Two electrons in a prolate quantum dot

Two electrons in a trap with frequencies 2, 2 and 1 have the relative Hamiltonian H = p² + ¼[4(x² + y²) + z²] + λ/r on ℝ³, in oscillator units, with λ = 20. E₁ ≤ E₂ ≤ … are its triplet levels that are even in z, with angular momentum 1 about that axis.

Bounds, including ρ, are rounded outwards (lower ones down, upper ones up). Gaps come from the printed numbers.

At λ = 0, the levels (i + ½) + 2(j + 1), with i even and j = 1, 3, …, begin with 4.5 at (0, 1), 6.5 at (2, 1), 8.5 at (0, 3), 8.5 at (4, 1), 10.5 at (2, 3), 10.5 at (6, 1), 12.5 at (0, 5), 12.5 at (4, 3), 12.5 at (8, 1) and 14.5 at (2, 5). The tangent 20/r ≥ 30/3.43 − 10r²/3.43³ takes 0.99124 off each squared trap frequency, leaving modes 0.0936 and 1.7346. So E₁ ≥ 12.262 from 8.7464 + 0.5 × 0.0936 + 2 × 1.7346 and E₂ ≥ 12.449 from 8.7464 + 2.5 × 0.0936 + 2 × 1.7346.

Trial functions are rᵏ Y(l, m = 1) exp(−0.35r²), with θ the angle from the z axis and |l| ≤ k ≤ D. H sends rᵏ to [l(l + 1) − k(k + 1)]rᵏ⁻² + λrᵏ⁻¹ + (1.4k + 2.1)rᵏ + (0.51 − 0.75 cos²θ)rᵏ⁺², and between l = 1, 3 and 5, cos²θ has diagonal 1/5, 7/15, 19/39 and couplings √(8/175) and √(40/693).

Levels rise with λ, and if Eₙ₊₁ ≥ ρ, a state with mean η < ρ and variance σ² proves Eₙ ≥ η − σ²/(ρ − η). So start from E₁₀ ≥ 14.5, and raise λ while the Ritz value of E₉ (D = 28) stays under that.
λ | Ritz values just below η | η − σ²/(ρ − η) | from here on
3.5 | 11.65, 11.95, 13.55, 13.73 | 14.3182 − (1.3×10⁻⁸)/(14.5 − 14.3182) | E₉ ≥ 14.318
5 | 11.23, 12.14, 12.57, 13.99 | 14.2431 − (1.6×10⁻⁷)/(14.318 − 14.2431) | E₈ ≥ 14.243
5.5 | 10.53, 11.47, 12.30, 12.77 | 14.1319 − (1.3×10⁻⁷)/(14.243 − 14.1319) | E₇ ≥ 14.131
8.5 | 10.25, 11.61, 12.80, 13.25 | 13.9958 − (1.5×10⁻⁸)/(14.131 − 13.9958) | E₆ ≥ 13.995
10.5 | 9.92, 11.10, 12.32, 13.58 | 13.871002 − (2.235×10⁻⁸)/(13.995 − 13.871002) | E₅ ≥ 13.871
11 | 10.11, 11.31, 12.49 | 13.7651 − (2.2×10⁻⁹)/(13.871 − 13.7651) | E₄ ≥ 13.765
14 | 11.17, 12.48 | 13.5677 − (2.8×10⁻⁹)/(13.765 − 13.5677) | E₃ ≥ 13.567
16.5 | 11.98 | 13.3829 − (6.7×10⁻¹⁰)/(13.567 − 13.3829) | E₂ ≥ 13.382

At λ = 20, take ρ = 13.382. The same inequality, Temple's, now bounds E₁ from the unrounded η and σ². E₁'s gap is relative to its Coulomb shift 8.55.
D | functions | E₁ | σ² for E₁ | gap | time
4 | 6 | ≤ 14.019 | 1.9 | – | 7 ms
6 | 12 | [−32.65, 13.36] | 1.1 | 538% | 10 ms
8 | 20 | [11.51, 13.13] | 0.41 | 19% | 10 ms
12 | 42 | [12.992, 13.054] | 0.020 | 0.73% | 20 ms
16 | 72 | [13.05033, 13.05125] | 0.00030 | 0.011% | 40 ms
24 | 156 | [13.051229934, 13.051229975] | 1.3×10⁻⁸ | 4.8×10⁻⁷% | 0.11 s
Neither 6.5 nor 12.449 could have served as Temple's ρ for E₁. E₁'s trial state has weights 0.1486, 0.4979, 0.2715, 0.0691, 0.0113, 0.0014, 0.0001 in l = 1, 3, 5, 7, 9, 11, 13, and under 0.0001 in each other l.